OHe⁹⁺ at a bond length of 1, lowest π state: a lower bound from the local energy, built term by term

An electron moves around two fixed nuclei on the z axis: A, of charge 8, at z = −0.5, and B, of charge 2, at z = 0.5. Its distances are a from A and b from B. E is the lowest level with angular momentum 1 about the z axis. In atomic units, without the constant Coulomb energy between A and B,
  H = −∇²/2 + V, with V = −8/a − 2/b.
A large variational calculation gives E ≈ −9.85853 (computed), and the continuum for this symmetry starts at 0. The task is to prove a lower bound without a basis set.

Use the prolate spheroidal coordinates λ = a + b and μ = a − b, and let p = λ² − μ², so that λ ≥ 1, −1 ≤ μ ≤ 1 and V = 12μ/p − 20λ/p. The lowest state is unique and has no nodes beyond those that its symmetry forces, so it is χ times a function of λ and μ, where χ = x + iy. As ∇²χ = 0, ∇²(χf) = χΔf, where Δf = ∇²f + 2∇χ·∇f/χ. Then
  |∇λ|² = 4(λ² − 1)/p, |∇μ|² = 4(1 − μ²)/p, ∇λ·∇μ = 0, Δλ = 16λ/p, Δμ = −16μ/p.

The local energy of φ = χ exp(−S) is
  W = Hφ/φ = V + ΔS/2 − |∇S|²/2.
For any state ψ of this form, integration by parts gives ⟨ψ|H − W|ψ⟩ = ∫|∇ψ − ψ∇φ/φ|²/2 ≥ 0, so E ≥ inf W (Barta's inequality). Here S must be finite inside the region. It may have cusps, but no kink across a surface, which would add a delta function to W. W is concave in the coefficients of S, so optimizing them is a convex problem with one constraint for each configuration, and only a few constraints are active. Adding a multiple of f to S changes W at the rate Δf/2 − ∇S·∇f. It can raise the best bound by at most its coefficient times the sum of these rates, weighted by the active constraints' Lagrange multipliers. Limits are for ε → 0⁺. Where W diverges, the constraint is that its leading coefficient is not negative, and the rates are those of that coefficient. The rates use the printed coefficients. Multipliers and optimized values are only computed. The multipliers add up to 1, apart from those where W diverges, and negligible ones are left out. “Proved” means that W ≥ the bound, with its denominators cleared, was verified rigorously for all configurations by Bernstein subdivision. Proved bounds are rounded down, and the gaps and their percentages come from the bounds and E as printed.

Start with S = αλ + βμ, for which
  W = −2α²(λ² − 1)/p − 2β²(1 − μ²)/p + 4(2α − 5)λ/p + 4(3 − 2β)μ/p.
With β = 1.5 and α = 2.5, E ≥ −12.5 is proved, which leaves a gap of 2.6 to the computed E.
At the optimum, the active constraints are:
  (1) λ = 3, μ = 1 (on the axis, 1.0 from B): W = −2α² + 3α − β − 6, multiplier 1
  (2) λ = 1, μ = ε − 1 (at A): εW → 4α + 4β − 16, multiplier 1
  (3) λ = 1 + ε, μ = 1 (at B): εW → 4α − 4β − 4, multiplier 0.75
Constraint (1) lies on μ = 1, where
  W = −2α² + 4(3 − 2β)/(λ² − 1) + 4(2α − 5)λ/(λ² − 1).

Each new term comes from a scan of simple ones, with constants sized from the variational wave function. Every candidate in turn is added, with all the coefficients roughly optimized, and one is picked by how much of the gap it closes, with a penalty for a long Δf. The other candidates shown are sampled afterwards, favouring those that gain, but leaving out any that beat it or nearly tie. Pairs of the candidates shown are tried too, though some may be skipped. A pair is kept only if it looks clearly better than those tried that include the term picked and have no tiny coefficient. The search also tries dropping a term that it added earlier, or changing any constant in it. These tries are reported only when they are adopted.

Round 1. About 25 candidates are tried for a term γf, including these:
  f = μ²/(1 + μ²), Δf = (8(1 − 5μ²)/(1 + μ²) + 8(9μ⁴ − 5μ²)/(1 + μ²)² + 32(μ⁴ − μ⁶)/(1 + μ²)³)/p.
  f = μ/λ, Δf = −8(μ/λ³ + 3μ/λ)/p.
  f = ln(1 + μ²), Δf = (8(1 − 5μ²)/(1 + μ²) + 16(μ⁴ − μ²)/(1 + μ²)²)/p.
  f = μ⁵, Δf = 80(μ³ − 2μ⁵)/p.
  f = λ², Δf = 8(5λ² − 1)/p. It makes ε²W → −8γ² at λ = 1/ε + 1, μ = 0, so γ = 0.
One more from the sample is left out, because its weighted sum of rates is unreliable.
With all the coefficients optimized again:
  f | rates at (1), (2), (3) | weighted sum | best γ | bound
  μ²/(1 + μ²) | −0.5, −2, −2 | −4 | −0.66 | −10.46
  μ/λ | 0.59, 8, −8 | 2.6 | no gain (meaning under about 1% of what is left to gain)
  ln(1 + μ²) | −1, −4, −4 | −8 | −0.40 | −10.07
  μ⁵ | −5, 20, −20 | 0 | no gain
Keep ln(1 + μ²), so that S = αλ + βμ + γ ln(1 + μ²).
With γ = −0.4, β = 1.5 and α = 2.14, E ≥ −10.08 is proved, which leaves a gap of 0.22.
At the optimum, the active constraints are:
  (1) λ = 1.57, μ = −0.34 (0.62 from A): multiplier 0.73
  (2) λ = 1.57, μ = −1 (on the axis, 0.29 from A): multiplier 0.23
  (3) λ = 1.6, μ = 1 (on the axis, 0.30 from B): W = −2α² + 320α/39 − 200β/39 − 200γ/39 − 500/39, multiplier 0.04
Constraint (2) lies on μ = −1, where
  W = −2α² + 4(2β − 2γ − 3)/(λ² − 1) + 4(2α − 5)λ/(λ² − 1).

Round 2. About 25 candidates are tried for a term δf, including these:
  f = 1/λ², Δf = −8(3/λ⁴ + 1/λ²)/p.
  f = λ². It makes ε²W → −8δ² at λ = 1/ε + 1, μ = 0, so δ = 0.
  f = 1/λ, Δf = −8(1/λ³ + 1/λ)/p.
  f = ln(0.5 + λ), Δf = (16λ/(0.5 + λ) − 4(λ² − 1)/(0.5 + λ)²)/p.
With all the coefficients optimized again:
  f | rates at (1), (2), (3) | weighted sum | best δ | bound
  1/λ² | 1.2, 2.0, 2.0 | 1.4 | 0.022 | −10.038
  1/λ | 0.64, 1.0, 1.1 | 0.74 | 0.056 | −10.029
  ln(0.5 + λ) | −0.29, −0.46, −0.62 | −0.34 | −0.17 | −10.011
Keep ln(0.5 + λ), so that S = αλ + βμ + γ ln(1 + μ²) + δ ln(0.5 + λ).
With δ = −0.17, γ = −0.4, β = 1.494 and α = 2.22, E ≥ −10.016 is proved, which leaves a gap of 0.16.
At the optimum, the active constraints are:
  (1) λ = 1.75, μ = −0.34 (0.71 from A): multiplier 0.94
  (2) λ = 1.8, μ = −1 (on the axis, 0.40 from A): multiplier 0.06
  (3) λ = 1, μ = ε − 1 (at A): εW → 4α + 4β − 4γ + 8δ/3 − 16, multiplier 0.27
  (4) λ = 1 + ε, μ = 1 (at B): εW → 4α − 4β − 4γ + 8δ/3 − 4, multiplier 0.047

Round 3. Try other constants in the term ln(1 + μ²), written as ln(k + μ²):
  k = 0.2: −10.651
  k = 0.5: −10.193
  k = 3: −9.987
  k = 5: −10.003
Keep k = 3, so that S = αλ + βμ + γ ln(3 + μ²) + δ ln(0.5 + λ).
With δ = −0.18, γ = −0.82, β = 1.51 and α = 2.221, E ≥ −9.991 is proved, which leaves a gap of 0.13.
At the optimum, the active constraints are:
  (1) λ = 1.75, μ = −0.63 (0.56 from A): multiplier 0.82
  (2) λ = 1, μ = −0.63 (between A and B, 0.19 from A): multiplier 0.1
  (3) λ = 1.75, μ = 1 (on the axis, 0.38 from B): multiplier 0.08
Constraint (2) lies on λ = 1, where
  W = 4(6α + 4δ − 15)/(3(1 − μ²)) + 4(3 − 2β)μ/(1 − μ²) − 16γμ²/((1 − μ²)(3 + μ²)) + 4γ/(3 + μ²) − 8γμ²/(3 + μ²)² − 2(β + 2γμ/(3 + μ²))².

Round 4. About 20 candidates are tried for a term ηf, including these:
  f = ln(0.1 + μ²), Δf = (8(1 − 5μ²)/(0.1 + μ²) + 16(μ⁴ − μ²)/(0.1 + μ²)²)/p.
  f = λμ², Δf = 8(λ − 3λμ²)/p.
  f = 1/λ.
  f = μ⁵.
  f = λ². It makes ε²W → −8η² at λ = 1/ε + 1, μ = 0, so η = 0.
  f = μ/λ.
With all the coefficients optimized again:
  f | rates at (1), (2), (3) | weighted sum | best η | bound
  ln(0.1 + μ²) | −1.7, −7.6, −7.1 | −2.7 | −0.022 | −9.929
  λμ² | 0.489, 7.88, −15.4 | −0.043 | no gain
  1/λ | 1.0, −13, 1.3 | −0.38 | −0.012 | −9.984
  μ⁵ | −2.1, −9.1, −19 | −4.2 | −0.0089 | −9.962
  μ/λ | −0.50, 9.5, −0.89 | 0.47 | no gain
Keep ln(0.1 + μ²), so that S = αλ + βμ + γ ln(3 + μ²) + δ ln(0.5 + λ) + η ln(0.1 + μ²).
With η = −0.022, δ = −0.18, γ = −0.74, β = 1.5 and α = 2.211, E ≥ −9.933 is proved, which leaves a gap of 0.074.

So far, S = 2.211λ + 1.5μ − 0.74 ln(3 + μ²) − 0.18 ln(0.5 + λ) − 0.022 ln(0.1 + μ²)
gives E ≥ −9.933. The gap is 2.8% of the first one, and 0.76% of the binding energy. Optimized, all the terms give −9.929, and leaving out one that was added earlier would give:
  without ln(3 + μ²): −11.11
  without ln(0.5 + λ): −9.989

The search went further. Those steps are left out, as each gained little or was not proved, but they did lead to a better bound. The best one proved is E ≥ −9.927, which leaves a gap of 0.068, and comes from
  S = 2.211λ + 1.497μ − 0.71 ln(3 + μ²) − 0.18 ln(0.5 + λ) − 0.015 ln(0.1 + μ²) − 0.02 ln(0.3 + μ²).